Delsarte–Yudin bounds for 89 particles on the sphere S³ with the logarithmic repulsion −ln r

N = 89 classical particles lie on the unit sphere in ℝ⁴, and r is the chord between two. The energy E sums −ln r over all 3916 pairs, and E₀ is its minimum.

Bounds are rounded outwards (lower ones down, upper ones up). Gaps come from the printed bounds, and shares of the gap are rounded so that they add up.

With t = x·y = 1 − r²/2, a pair has f(t) = −½ ln(2 − 2t). The zonal polynomials of S³ are P₁ = t, P₂ = (4t² − 1)/3, P₃ = 2t³ − t, P₄ = (16t⁴ − 12t² + 1)/5, P₅ = (16t⁵ − 16t³ + 3t)/3, P₆ = (64t⁶ − 80t⁴ + 24t² − 1)/7, … By the addition theorem, each structure factor S_k = 1 + (2/89) Σ_pairs P_k(t) is a sum of squares. For h = Σ c_k P_k,
E = 3960.5 c₀ − 44.5 h(1) + Σ_pairs (f − h) + 44.5 Σ_(k≥1) c_k S_k,
so E₀ ≥ 3960.5 c₀ − 44.5 h(1) if h ≤ f and c₁, c₂, … ≥ 0.

Where should h touch f? The uniform moments are ⟨t^j⟩ = 0, 1/4, 0, 1/8, 0, 5/64, 0, 7/128, 0, … If S₁ to S_m vanished, a particle's 88 partners would have Σ t^j = 89⟨t^j⟩ − 1 = −1, 85/4, −1, 81/8, −1, 381/64, −1, 495/128, −1, … up to j = m. Rule m, the Gauss or Radau quadrature for these sums, puts w partners at each root t of a polynomial. As f's derivatives are nonnegative, its Hermite interpolant there is an h ≤ f. Each has c_k ≥ 0, and proves E₀ ≥ 44.5 Σ w f. The last column is the rule's own 1 + Σ w P_(m+1)(t), which no real configuration can make negative. All entries are calculated from the unrounded t and w.
m | polynomial | t (w) | f(t) | lower bound | S_(m+1)
1 | 88t + 1 | −0.011 (88) | −0.3522 | −1380 | −28
2 | (t + 1)(116t − 27) | −1 (17.43), 0.233 (70.57) | −0.6931, −0.2141 | −1210 | −31
3 | 112t² + 4t − 27 | −0.509 (43.42), 0.473 (44.58) | −0.5524, −0.02586 | −1118.6 | −16
4 | (t + 1)(162t² − 46t − 27) | −1 (6.15), −0.290 (48.42), 0.574 (33.44) | −0.6931, −0.4740, 0.08033 | −1091.4 | −17
5 | 150t³ + 12t² − 71t − 2 | −0.715 (21.36), −0.028 (43.29), 0.664 (23.35) | −0.6164, −0.3604, 0.1981 | −1074.3 | −10
6 | (t + 1)(1104t³ − 294t² − 414t + 49) | −1 (2.81), −0.554 (28.22), 0.113 (38.45), 0.708 (18.52) | −0.6931, −0.5671, −0.2865, 0.2683 | −1068.03 | −9.9
7 | 944t⁴ + 160t³ − 648t² − 60t + 49 | −0.819 (11.42), −0.343 (30.31), 0.249 (31.64), 0.743 (14.62) | −0.6456, −0.4940, −0.2034, 0.3327 | −1064.38 | −5.7
8 | (t + 1)(3920t⁴ − 608t³ − 2352t² + 228t + 147) | −1 (1.44), −0.705 (16.4), −0.219 (29.84), 0.320 (27.46), 0.759 (12.84) | −0.6931, −0.6135, −0.4455, −0.1535, 0.3647 | −1063.181 | −4.1
9 | 544t⁵ + 240t⁴ − 448t³ − 144t² + 66t + 9 | −0.886 (5.89), −0.568 (18.6), −0.118 (27.28), 0.364 (24.28), 0.766 (11.95) | −0.6638, −0.5716, −0.4022, −0.1201, 0.3807 | −1062.766 | 0.48
At m = 10 the rule needs w = −0.69 at t = −1. Rule 9 has S₁₁ = 8.8, S₁₂ = 1.8, S₁₃ = −4.8, S₁₄ = 1.1, S₁₅ = 0.86.

For an explicit h of degree 5, round the nodes to −0.7, −0.7, 0, 0, 0.7, 0.7 (doubled where h is tangent). Calculated unrounded and shown to 5 decimals, f's divided differences are
order 0: −0.61189, −0.61189, −0.34657, −0.34657, 0.25541, 0.25541
order 1: 0.29412, 0.37902, 0.5, 0.85998, 1.66667
order 2: 0.12129, 0.17283, 0.51426, 1.15241
order 3: 0.07363, 0.24388, 0.91164
order 4: 0.12161, 0.47698
order 5: 0.25383
h = −0.61189 + 0.29412(t + 0.7) + 0.12129(t + 0.7)² + 0.07363(t + 0.7)²t + 0.12161(t + 0.7)²t² + 0.25383(t + 0.7)²t²(t − 0.7)
= −0.34657 + 0.5t + 0.19689t² + 0.1195t³ + 0.29929t⁴ + 0.25383t⁵
= −0.25994 + 0.63907 P₁ + 0.31602 P₂ + 0.18667 P₃ + 0.09353 P₄ + 0.04759 P₅.
Here f − h = (t + 0.7)²t²(t − 0.7)² f⁽⁶⁾(ξ)/720 ≥ 0, h(1) = 1.02294 and E₀ ≥ −1076.

Rule 9 violates S₁₃ ≥ 0. Linear programs go further, with h ≤ f proved in interval arithmetic.
degree | k > 9 held at S_k ≈ 0 | nearest shells t (w) with w ≥ 0.01, uncertified | lower bound | next S_k ≤ −0.002 (k ≤ 28) | seconds
13 | 13 | −0.045 (21.57), 0.379 (22.73), 0.768 (11.74) | −1062.703 | S₁₄ = −2.5 | 0.05
14 | 13, 14 | 0.016 (15.69), 0.385 (21.85), 0.768 (11.69) | −1062.693 | S₁₅ = −3.1 | 0.05
15 | 13, 14, 15 | 0.171 (11.97), 0.413 (17.73), 0.77 (11.46) | −1062.644 | S₁₆ = −0.52 | 0.06
16 | 13, 14, 15, 16 | 0.189 (11.99), 0.417 (17.02), 0.77 (11.45) | −1062.643 | S₁₇ = −0.34 | 0.06
28 | 13, 14, 15, 16, 20, 25, 26 | 0.214 (11.53), 0.422 (16.15), 0.77 (11.42) | −1062.640 | – | 0.08

The best of 1000 numerical descents has, numerically, 14 kinds of site, with t from −0.954 to 0.821. Its verified energy gives −1062.640 ≤ E₀ ≤ −1062.388. Random positions average −979.00, so the correlation energy (the amount that the upper bound saves) is 83.39. Relative to the correlation energy, the gap is 381% at degree 1, 177% at 2, 67% at 3, 35% at 4, 14% at 5, 6.8% at 6, 2.4% at 7, 0.95% at 8, 0.45% at 9, 0.38% at 13, 0.37% at 14, 0.31% at 15, 0.31% at 16 and 0.30% at 28.

Of the remaining gap of 0.252, Σ (f − h) supplies 67.7% (all shares are uncertified, and from unrounded values). Here the trial's pairs are assigned to the relaxed optimum's nearest shell in t, for the first 7 of 9:
r | partners, relaxed | partners, trial | share of gap
0.678 | 11.4 | 11.89 | 51.0%
1.075 | 16.2 | 16.52 | 5.5%
1.254 | 11.5 | 10.38 | 0.2%
1.435 | 4.82 | 8.36 | under 0.1%
1.528 | 18.9 | 15.51 | 0.1%
1.686 | 5.23 | 6.7 | under 0.1%
1.754 | 7.23 | 5.53 | under 0.1%
The S_k supply 32.3%, with 10.3% from those that the next table leaves out. Forbidding P_k at degree 28 adds the last column to the relative gap. A 0 means zero within the solvers' tolerance.
k | c_k | relaxed S_k | trial S_k | share of gap | loss
1 | 0.652 | 0 | 0 | 0% | 1400%
2 | 0.345 | 0 | 4.0×10⁻⁵ | 0.2% | 318%
7 | 0.0279 | 0 | 0.0011 | 0.5% | 5.6%
8 | 0.0118 | 0 | 0.025 | 5.2% | 1.7%
9 | 0.00386 | 0 | 0.095 | 6.5% | 0.39%
10 | 0 | 2.2 | 3.4 | 0% | 0
11 | 0 | 5.6 | 3.7 | 0% | 0
12 | 0 | 0.66 | 0.54 | 0% | 0
13 | 0.000924 | 0 | 0.58 | 9.6% | 0.11%

No slack term can exceed the gap, so a ground state has every r ≥ 0.26 (by interval bounds on the last f − h; the trial's least is 0.599) and S₁ ≤ 0.252/(44.5c₁) ≤ 0.0087, or |Σx| ≤ 0.88.